A strict-correlation bound on the ground state of six electrons hopping on 11 sites of a kagome lattice

A finite lattice model has six spin-polarized electrons, at most one per site. Along two unit vectors at 60°, the sites are A (1,0), B (3,0), C (0,1), D (1,1), E (2,1), F (3,1), G (4,1), H (5,1), J (6,1), K (1,2), L (3,2):

   A   B
  C D E F G H J
     K   L

The softened Coulomb pair energy 300/√(r² + 9) is rounded to w = 95, 87, 83, 75, 71, 65, 64, 60, 55, 51, 47, 45 at squared distances r² = 1, 3, 4, 7, 9, 12, 13, 16, 21, 25, 31, 36. A trap 5r² around F gives the rounded site energies v = A 35, B 5, C 45, D 20, E 5, F 0, G 5, H 20, J 45, K 15, L 5. With n_i counting the particles on site i, the Hamiltonian is Ĥ = T + Σ v_i n_i + W, where W is the total repulsion and T hops with amplitude −t = −10 along the bonds AC, AD, BE, BF, CD, DE, DK, EF, EK, FG, FL, GH, GL, HJ. E₀ is its lowest eigenvalue.

Bounds are rounded outwards (lower ones down, upper ones up). Gaps come from the printed numbers.

The pair energies are
   B  C  D  E  F  G  H  J  K  L
A 83 95 95 87 75 64 55 47 83 65
B    75 87 95 95 87 75 64 83 83
C       95 83 71 60 51 45 87 64
D          95 83 71 60 51 95 75
E             95 83 71 60 95 87
F                95 83 71 87 95
G                   95 83 75 95
H                      95 64 87
J                         55 75
K                            83

Upper bounds. Without hopping, the best configuration (list of occupied sites) is ABCHJL, with repulsion 1059 and site energy 155, so E₀ ≤ 1214. A trial vector from diagonalizing 462 states gives E₀ ≤ 1168.365, with ⟨n⟩ = A 0.38, B 0.70, C 0.57, D 0.37, E 0.28, F 0.27, G 0.33, H 0.87, J 0.99, K 0.59, L 0.65. Gaps are relative to the 45.635 that hopping gains.

Lower bounds. For any potential u, Ĥ = (T + Σ (v_i + u_i) n_i) + (W − Σ u_i n_i). The first part describes free fermions, and is at least the sum of its lowest filled levels, which are rounded down here. The second is classical, and is at least its minimum over the 462 configurations.
1. Take u = 0. The filled levels sum to −24.119 − 10.128 + 1.703 + 9.495 + 16.662 + 17.859 = 11.472. The classical minimum is 1051, at ACHJKL. So E₀ ≥ 1062.472 (gap 232%).
2. Take u = −v, which leaves bare hopping. The filled levels sum to −29.691 − 22.594 − 14.143 − 8.766 − 2.907 + 5.925 = −72.176. The classical minimum is 1059 + 155 = 1214, at ABCHJL. So E₀ ≥ 1141.824 (gap 58%).
3. Take the mean field of the trial occupations, Σ_{j≠i} w_ij ⟨n_j⟩, rounded and shifted: u = (65, 85, 34, 97, 135, 146, 131, 53, 0, 79, 93). The filled levels sum to 41.690 + 70.517 + 74.520 + 83.845 + 89.725 + 93.899 = 454.196. The classical minimum is 1207 − 627 = 580, at ADEFGH. So E₀ ≥ 1034.196 (gap 294%).
4. Maximize over u, which is Kohn–Sham theory with the strictly correlated functional, and round: u = (31, 72, 18.5, 57.5, 81.5, 88, 77, 49, 0, 60, 71.5). The filled levels sum to 41.003 + 45.659 + 55.500 + 63.000 + 70.426 + 74.614 = 350.202. The classical minimum is 1125 − 311.5 = 813.5, at ABGJKL (tied with 10 others). So E₀ ≥ 1163.702 (gap 10%).

Before u is rounded, mixtures of the free ground states and of the classical minima share one density, A 0.52, B 0.58, C 0.68, D 0.36, E 0.31, F 0.30, G 0.36, H 0.82, J 0.99, K 0.56, L 0.54 (uncertified; rounding makes them total 6.02). The gap of 4.663 has two sources: the trial vector lies 0.585 above step 4's sum of levels and 4.078 above its classical minimum. Eight of the vector's likeliest configurations are
configuration | repulsion W | Σu | W − Σu above its minimum | probability
BCHJKL | 1086 | 271 | 1.5 | 0.104
ABHJKL | 1097 | 283.5 | 0 | 0.081
BCDHJL | 1082 | 268.5 | 0 | 0.071
BCGHJK | 1094 | 276.5 | 4 | 0.040
ABDHJL | 1097 | 281 | 2.5 | 0.036
BCFHJK | 1101 | 287.5 | 0 | 0.035
BCEHJL | 1110 | 292.5 | 4 | 0.028
ABGHJK | 1108 | 289 | 5.5 | 0.028

Changing the hopping, with u optimized anew and each gap relative to that hopping's gain:
t | E₀ ≥, with u = 0 | E₀ ≥, best u | E₀ ≤ | gap
2 | 1084.8 | 1210.06 | 1211.14 | 38%
5 | 1080.3 | 1195.12 | 1198.11 | 19%
10 | 1062.4 | 1163.702 | 1168.365 | 10%
20 | 1004.5 | 1095.19 | 1099.60 | 3.9%
50 | 797.8 | 882.17 | 886.28 | 1.3%
200 | −280.8 | −198.30 | −193.96 | 0.31%